Jaynes–Cummings–Hubbard model on the kagome lattice at filling 2

Each site of the infinite kagome lattice (corner-sharing triangles) holds any number of photons a, and one two-level atom with lowering operator σ, so that n = a†a + σ†σ counts excitations. A site has 4 neighbours.
H = −Σ_⟨ij⟩ K_ij + Σ u_i, with K_ij = a_i†a_j + h.c. and u = 30σ†σ − 60(a†σ + σ†a).
Bound e, the lowest energy per site at mean density ⟨n⟩ = 2.

Bounds and percentage ranges are rounded outwards (lower ends down, upper ends up), and the tail's coefficients down. Gaps and other percentages come from the printed numbers.

Anderson's bound writes H as a sum of overlapping cluster Hamiltonians h, each at least its lowest level. A chemical potential handles the density: replacing u by v = u + 24n shifts e by 48. Each h conserves N = Σ n, so small N can be diagonalized (levels at or near the minimum are rounded down, to certified floors). For the tail of large N, h is bounded by a sum of one-site floors, since ±K_ij ≤ n_i + n_j, and a tangent to the lower polariton, 15 − √(225 + 3600n), gives u ≥ −15987/332 − (1200/83)n.
A bond has h = −K₁₂ + ¼(v₁ + v₂). For N = 0…7 the lowest levels are 0, −6.34, −11.752, −13.253, −13.8882, −13.87, −13.382, −12.537. For whole n the floor is (115/83)n − 12.039 ≥ 1.3n − 12.039 on each end, so h ≥ 1.3N − 24.078, which is at least −13.678 from N = 8 on. So e ≥ −48 + 2 × (−13.8882) ≥ −75.777.

For the star of bonds around a site, let h be 0.58u + 14.3n at the centre, plus the mean of 0.42u + 11.1n − 2K over its 4 neighbours. For N = 0…12 the lowest levels are 0, −12.917, −15.449, −17.824, −20.041, −22.06, −23.22, −23.844, −24.201, −24.3619, −24.359, −24.213, −23.944, and none is below −23.568 from there to N = 32. For whole n the floor is 3.9144n − 27.93 ≥ 0.73n − 27.93 on the centre and 0.75692n − 5.0562 ≥ 0.73n − 5.0562 on each of 4 tips, so h ≥ 0.73N − 48.1548, which is at least −24.0648 from N = 33 on. The stars add up to H with u replaced by u + 25.4n, so e ≥ −50.8 − 24.3619 ≥ −75.162.

Trial states bound e from above. The best Gutzwiller product of one-site states that was found has probabilities P(0), P(1), … ≈ 0.004, 0.268, 0.491, 0.200, 0.034, 0.003, <0.001, … with |⟨a⟩| = 1.16 and |⟨σ⟩| = 0.41. From its unrounded amplitudes, on-site energy −69.4257 and hopping −5.3809 give e ≤ −74.806. Products of clusters of 2 sites, holding 1/4 of the bonds, give −74.828. Those of 3 sites, holding 1/2 of the bonds, give −74.861.

In the table, a cluster's bonds first have equal weights within a class, each with its share of its ends. Then each u, n and bond gets its own weight. The chemical potential is optimized for every entry. Sectors up to the listed N are certified one by one, on symmetric states, which hold the lowest level by Perron–Frobenius. A star's rim is the bonds among its tips. An asterisk means that the tail's floor is reached, so a higher N could do better. Gaps from the reweighted bounds to −74.861 are relative to T = 5.40, the size of the hopping energy in the cluster product.
clusters | sites | N ≤ | states in the largest sector | e ≥ (equal) | e ≥ (reweighted) | gap | seconds
bonds | 2 | 18 | 37 | −75.777 | −75.777 | 17% | 0.08
pairs of adjacent bonds | 3 | 19 | 742 | −75.433 | −75.418 | 10% | 2
triangles | 3 | 13 | 126 | −75.410 | −75.410 | 10% | 0.2
stars | 5 | 31 | 62096 | −75.167 | −75.158* | 5.5% | 46
stars with their rims | 5 | 25 | 71104 | −75.195 | −75.162* | 5.6% | 63

For the stars, leaving the weights of n or of u unoptimized gives −75.166 or −75.167. With all weights free, also making equivalent sites agree on every P(n) up to n = 5 gives −75.156. Thus −75.156 ≤ e ≤ −74.861, and the Gutzwiller bound is too high by 1.0% to 6.5% of T.

With the hopping scaled by s, using reweighted triangles:
s | e ≥ | Gutzwiller e ≤
1/4 | −71.610 | −71.294
1/2 | −72.707 | −72.267
3/4 | −74.018 | −73.491
5/4 | −76.848 | −76.174
3/2 | −78.316 | −77.580
2 | −81.320 | −80.475
As e is concave in s, the true hopping energy at s = 1 is at least (−81.32 + 74.861)/1 = −6.459 and at most (−74.861 + 71.61)/0.75 < −4.334.